Cutting a C₂₃H₁₃ cation with one pentagon and five hexagons into fragments: lower bounds in the extended Hubbard model

The neutral parent is C₂₃H₁₃, with the SMILES [CH]1C=C2c3cc4ccccc4cc3-c3ccc4cccc1c4c32. Its 23 carbons, numbered in that order, have one π orbital each, and the 28 bonds are 1–2–…–23, 1–21, 3–23, 4–13, 6–11, 14–23 and 17–22. The Hamiltonian is H = −t Σ hᵢⱼ + U Σ nᵢ↑nᵢ↓ + V Σ (nᵢ − 1)(nⱼ − 1), where hᵢⱼ = Σσ (c†ᵢσ cⱼσ + h.c.) hops along a bond. Here t = 1, U = 8 and V = 1.5 on the bonds, so energies are in units of t.

We bound E₀, the lowest energy of this finite lattice model with 22 π electrons, using interacting pieces of at most six atoms.

Bounds are rounded outwards (lower ones down, upper ones up, after a tiny safety margin that can shift even round values). Gaps and percentages come from the printed numbers.

From above, the best determinant found, which breaks spin symmetry with |n↑ − n↓| up to 0.91, gives −9.150 and a matrix-product state of bond dimension 300 gives E₀ ≤ −12.240, with a hopping energy of −20.4. For a lower bound, put xᵢ = nᵢ − 1 and qᵢ = xᵢ²/2. Since Σxᵢ = −1, the on-site terms equal 8Σqᵢ − 4, and any multiple μ(Σxᵢ + 1) can be subtracted. If H is cut into pieces, E₀ is at least the sum of their lowest eigenvalues, each taken over all electron numbers N and spins S (Anderson's bound).

Start with the bonds. Each term is shared equally among those of the 28 pieces that contain it. Here μ = −4.2, which leaves a constant of 0.2. Like pieces share a row.

piece | how many | N, S | energy ≥
−h₁₂ + 4(q₁ + q₂) + 2.1(x₁ + x₂) + 1.5x₁x₂ | 7 | 2, 0 | −1.109
−h₁,₂₁ + 4q₁ + (8/3)q₂₁ + 2.1x₁ + 1.4x₂₁ + 1.5x₁x₂₁ | 12 | 2, 0 | −1.330
−h₃₄ + (8/3)(q₃ + q₄) + 1.4(x₃ + x₄) + 1.5x₃x₄ | 9 | 2, 0 | −1.501

So E₀ ≥ 0.2 − 7×1.109 − 12×1.330 − 9×1.501 = −37.032. The pieces' ground states disagree: ⟨q₁⟩ is 0.117 in {1, 2} but 0.158 in {1, 21} (the symmetry-averaged trial state has 0.073). Moving a little of a term to the piece where it contributes the higher energy raises the sum.

The next table tunes the shares, then adds a free-electron piece that spans the whole graph (its minimum is −Σ|one-electron levels|), and then lets overlapping pieces trade terms Sᵢ·Sⱼ, xᵢxⱼ and longer hops that cancel in the sum. Each entry has its own tuned μ.

pieces | how many | atoms in each | equal | tuned | free piece | trades | gap/hopping energy | seconds
bonds | 28 | 2 | −37.01 | −36.53 | −27.34 | −27.34 | 74% | 3.1
stars (an atom and its neighbours) | 23 | 3–4 | −20.00 | −16.83 | −16.83 | −16.74 | 22% | 5.7
connected triples | 43 | 3 | −23.16 | −20.49 | −20.36 | −20.05 | 38% | 7.7
pentagons and hexagons | 6 | 5–6 | −16.86 | −16.55 | −16.54 | −16.50 | 21% | 19
connected sets of four | 77 | 4 | −22.16 | −16.30 | −16.30 | −15.97 | 18% | 95
bonds with all their neighbours | 28 | 4–6 | −19.03 | −15.47 | −15.47 | −15.08 | 14% | 99

For the bonds with all their neighbours, the three steps remove 52%, 0% and 6% of the equal shares' gap. The connected sets of four end above the pentagons and hexagons, although the latter have up to six atoms.

Here is a whole certificate on the pentagons and hexagons, with the shares from the column “tuned” rounded. Here μ = −2.5, which leaves a constant of −1.5. Copies are images under the twofold symmetry of H. A piece's slack is its mean in the symmetry-averaged trial state less its bound.

piece | copies | N, S | energy ≥ | slack
−(h₁₂ + h₁,₂₁ + h₂₃) − 0.4h₃,₂₃ − 0.6h₂₁,₂₂ − 0.5h₂₂,₂₃ + 8(q₁ + q₂) + 3.2q₃ + 4.1q₂₁ + 2.9q₂₂ + 3.5q₂₃ + 2.5(x₁ + x₂) + 1.4x₃ + 1.3x₂₁ + 0.9x₂₂ + 1.1x₂₃ + 1.5(x₁x₂ + x₁x₂₁ + x₂x₃) + 1.1x₃x₂₃ + 0.6x₂₁x₂₂ + 0.75x₂₂x₂₃ | 2 | 6, 0 | −2.447 | 0.655
−(h₃₄ + h₁₃,₁₄) − 0.6(h₃,₂₃ + h₁₄,₂₃) − 0.9h₄,₁₃ + 4.8(q₃ + q₁₄) + 4.6(q₄ + q₁₃) + q₂₃ + 1.1(x₃ + x₁₄) + 1.3(x₄ + x₁₃) + 0.3x₂₃ + 1.5(x₃x₄ + x₁₃x₁₄) + 0.4(x₃x₂₃ + x₁₄x₂₃) + 0.6x₄x₁₃ | 1 | 5, 1/2 | −2.443 | 1.287
−(h₄₅ + h₅₆ + h₁₁,₁₂ + h₁₂,₁₃) − 0.1h₄,₁₃ − 0.4h₆,₁₁ + 3.4(q₄ + q₁₃) + 8(q₅ + q₁₂) + 3.8(q₆ + q₁₁) + 1.2(x₄ + x₁₃) + 2.5(x₅ + x₁₂) + x₆ + x₁₁ + 1.5(x₄x₅ + x₅x₆ + x₁₁x₁₂ + x₁₂x₁₃) + 0.9(x₄x₁₃ + x₆x₁₁) | 1 | 6, 0 | −2.655 | 0.832
−(h₆₇ + h₇₈ + h₈₉ + h₉,₁₀ + h₁₀,₁₁) − 0.6h₆,₁₁ + 4.2(q₆ + q₁₁) + 8(q₇ + q₈ + q₉ + q₁₀) + 1.5(x₆ + x₁₁) + 2.5(x₇ + x₈ + x₉ + x₁₀) + 1.5(x₆x₇ + x₇x₈ + x₈x₉ + x₉x₁₀ + x₁₀x₁₁) + 0.6x₆x₁₁ | 1 | 6, 0 | −2.664 | 0.418
−(h₁₇,₁₈ + h₁₈,₁₉ + h₁₉,₂₀ + h₂₀,₂₁) − 0.4(h₁₇,₂₂ + h₂₁,₂₂) + 3.9(q₁₇ + q₂₁) + 8(q₁₈ + q₁₉ + q₂₀) + 2.2q₂₂ + 1.2(x₁₇ + x₂₁) + 2.5(x₁₈ + x₁₉ + x₂₀) + 0.7x₂₂ + 1.5(x₁₇x₁₈ + x₁₈x₁₉ + x₁₉x₂₀ + x₂₀x₂₁) + 0.9(x₁₇x₂₂ + x₂₁x₂₂) | 1 | 6, 0 | −2.431 | 0.499

So E₀ ≥ −1.5 − 2×2.447 − 2.443 − 2.655 − 2.664 − 2.431 = −16.587. The slacks of all copies add up to 4.346, which is this certificate's gap up to rounding, and 30% of that lies in the piece on {1, 2, 3, 21, 22, 23} and its image. The best entry in the table of all the cuts gives −15.08 ≤ E₀ ≤ −12.240.